A Delsarte–Yudin test of 33 mutually unbiased real bases in dimension 64 as a ground state of −r on ℝP⁶³

N = 2112 undirected axes in ℝ⁶⁴ act as classical particles. Two at an angle θ have the distance r = sin θ. The energy E sums −r over all 2229216 pairs, and E₀ is its minimum. The candidate is all 33 mutually unbiased bases that are known to exist here.

Bounds are rounded outwards (lower ones down, upper ones up).

A vector is orthogonal to the 63 others of its basis, and has squared overlap 1/64 with the 2048 in other bases.

With t = cos²θ, a pair has f(t) = −(1 − t)^(1/2). The zonal polynomials of ℝP⁶³ are P₁ = (64t − 1)/63, P₂ = (1496t² − 132t + 1)/1365, P₃ = (22848t³ − 4760t² + 204t − 1)/18291, … Decimals are calculated from unrounded values, and then rounded.
t | partners n | f | P₁ | P₂ | P₃
0 | 63 | −1 | −1/63 | 1/1365 | −1/18291
1/64 | 2048 | −0.99215674165 | 0 | −17/33280 | 217/3567616
So E/N = ½ Σ n f = −1047.4685034. The candidate's structure factors S_k = 1 + Σ n P_k are S₁ = 0, S₂ = 0, S₃ = 1953/1742, so it's a 2-design. Any configuration's S_k are sums of squares, and for h = Σ c_k P_k,
2E/N = 2112c₀ − h(1) + Σ n (f − h) + Σ_(k≥1) c_k S_k.
A bound needs h ≤ f and c₁, c₂, … ≥ 0.

Equality needs h to touch f at each of the candidate's values of t, tangentially except at 0. That takes degree 2, which the design's strength covers. The divided differences of f at 0, 1/64, 1/64 are
order 0: −1, −0.99215674165, −0.99215674165
order 1: 0.50196853445, 0.50395263068
order 2: 0.12698215867
Newton's products expand as
t = 1/64 + (63/64) P₁
t(t − 1/64) = 21/45056 + (4977/69632) P₁ + (1365/1496) P₂
So h = −0.99209755696 + 0.50320142218 P₁ + 0.11586273167 P₂. The slack f − h = t(t − 1/64)² f⁽³⁾(ξ)/6 is nonnegative, like every derivative of f.

Hence E₀/N ≥ (2112c₀ − h(1))/2 ≈ (2112 × (−0.99209755696) − (−0.37303340311))/2. Both slack sums vanish exactly on the candidate, so it is a ground state, and −1047.468504 ≤ E₀/N ≤ −1047.468503. Newton's products have no negative coefficient on P₁, P₂, …, so the proof works for every f with nonnegative derivatives: the candidate is universally optimal in Cohn and Kumar's sense.

Lower degrees give −1047.46946 (degree 1, contacts at 0.015).